Effective mass along ∇y from the ground state's density, in a body-centred orthorhombic lattice with space group Ima2

In the infinite continuum, H = −∇² + (∇²√ρ)/√ρ has ground state √ρ, where

ρ = 1 + 0.25 C₁ + 0.5 C₂ − 0.25 C₃
C₁ = sin x sin y
C₂ = cos y cos z
C₃ = sin 2z

The coordinates are the phases of the reciprocal basis vectors, in which ∇² = ∂x² + 0.75∂y² + 1.25∂z². For small k along ∇y the lowest band is φ|k|². Bound φ = m/m*, which is also a mean-field condensate's superfluid fraction at this density.

Bounds are rounded outwards (lower ones down, upper ones up). Percentages come from the printed numbers.

For periodic u, the state √ρ exp(iκ(y + u)) has energy κ²J, where J = ⟨ρ|∇(y + u)|²⟩ is a mean over the cell. The best u is exact to order κ², so φ = min J/0.75. Subdividing the cell proves 0.28 ≤ ρ ≤ 1.72, so φ ≥ 0.28. By Cauchy–Schwarz, any conserved current also gives a lower bound. A uniform one gives φ ≥ 1/⟨1/ρ⟩ ≥ 0.86, and straight streamlines (Leggett) the mean of each line's harmonic mean, φ ≥ 0.91. At fixed y, ρ averages to 1, so no u(y) improves on φ ≤ 1.

Any u has a residual r = ∇·ρ∇(y + u), and correcting it would lower J by exactly ⟨r (−∇·ρ∇)⁻¹ r⟩. Replacing ρ there by its extremes puts the minimum between J − R/0.28 and J − R/1.72, where R = ⟨r (−∇²)⁻¹ r⟩. These ten waves are needed, with −∇²f = tf:

wave | t | mean square
f₁ = sin x cos y | 1.75 | 1/4
f₂ = sin y cos z | 2 | 1/4
f₃ = sin y sin z | 2 | 1/4
f₄ = sin x cos z | 2.25 | 1/4
f₅ = sin 2y | 3 | 1/2
f₆ = sin x cos 2y cos z | 5.25 | 1/8
f₇ = sin x cos y sin 2z | 6.75 | 1/8
f₈ = cos 2x sin 2y | 7 | 1/4
f₉ = sin 2y cos 2z | 8 | 1/4
f₁₀ = sin y sin 3z | 12 | 1/4

∇y·∇C₁ = 0.75 f₁, ∇y·∇C₂ = −0.75 f₂ and ∇y·∇C₃ = 0. So u = 0 has r = 0.1875 f₁ − 0.375 f₂ and R = 0.1875²×(1/4)/1.75 + 0.375²×(1/4)/2 ≈ 0.02260, giving 0.892 ≤ φ ≤ 0.983, which gains nothing from below. Next vary u in f₁ and f₂.

−∇·(C₁∇f₁) = (3/8) f₅ − (7/8) f₈
−∇·(C₂∇f₁) = (1/2) f₄ + (5/4) f₆
−∇·(C₃∇f₁) = (7/4) f₇
−∇·(C₁∇f₂) = (5/8) f₄ − (11/8) f₆
−∇·(C₂∇f₂) = (3/8) f₅ + f₉
−∇·(C₃∇f₂) = −(1/4) f₃ + (9/4) f₁₀

With coefficients c₁ and c₂, J = 0.75 − 0.09375 c₁ + 0.1875 c₂ + 0.4375 c₁² + 0.5 c₂². Near its minimum, u = 0.11 f₁ − 0.19 f₂ has J ≈ 0.72741 and
r = −0.005 f₁ + 0.005 f₂ + 0.011875 f₃ + 0.0021875 f₄ + 0.0253125 f₅ − 0.1340625 f₆ + 0.048125 f₇ + 0.0240625 f₈ + 0.095 f₉ − 0.106875 f₁₀.
Then R ≈ 0.001143 (its largest parts being 37% from f₆, 25% from f₉ and 21% from f₁₀), so 0.9644 ≤ φ ≤ 0.9690. The best u has the symmetry of ∇y·∇ρ, and all such waves up to a cutoff give:

symmetrized waves in u | J/0.75 ≤ | φ ≥ | φ ≤ | width/(1 − φ) | time
3 with t ≤ 2 | 0.9699 | 0.9646 | 0.9691 | 14% | 1 ms
8 with t ≤ 5.25 | 0.9692 | 0.9661 | 0.9687 | 8.2% | 0.9 ms
18 with t ≤ 8 | 0.9687 | 0.9671 | 0.9684 | 4.1% | 1 ms
40 with t ≤ 15.25 | 0.96821 | 0.96804 | 0.96818 | 0.44% | 1 ms
89 with t ≤ 27.75 | 0.968163 | 0.968125 | 0.968157 | 0.10% | 2 ms
203 with t ≤ 48 | 0.9681500 | 0.9681473 | 0.9681496 | 0.0072% | 5 ms
456 with t ≤ 84 | 0.96814906 | 0.96814890 | 0.96814904 | 0.00044% | 16 ms

So 1.03289881 ≤ m*/m ≤ 1.03289897. Second order in ρ − 1 gives 1 − 0.02260/0.75, which is provably too high, by about 5.4% of 1 − φ. Along ∇x, φ lies in [0.9906, 0.9907], so that direction is lighter. Along ∇z, φ lies in [0.9219, 0.9220], so that direction is heavier.

Changing the modulation gives:

ρ | second order | certified φ
1 + 0.125 C₁ + 0.25 C₂ − 0.125 C₃ | 0.9925 | [0.9923, 0.9924]
1 + 0.5 C₂ − 0.25 C₃ | 0.9766 | [0.9754, 0.9755]
1 + 0.25 C₁ − 0.25 C₃ | 0.9933 | [0.9931, 0.9932]
1 + 0.25 C₁ + 0.5 C₂ | 0.9699 | [0.9686, 0.9687]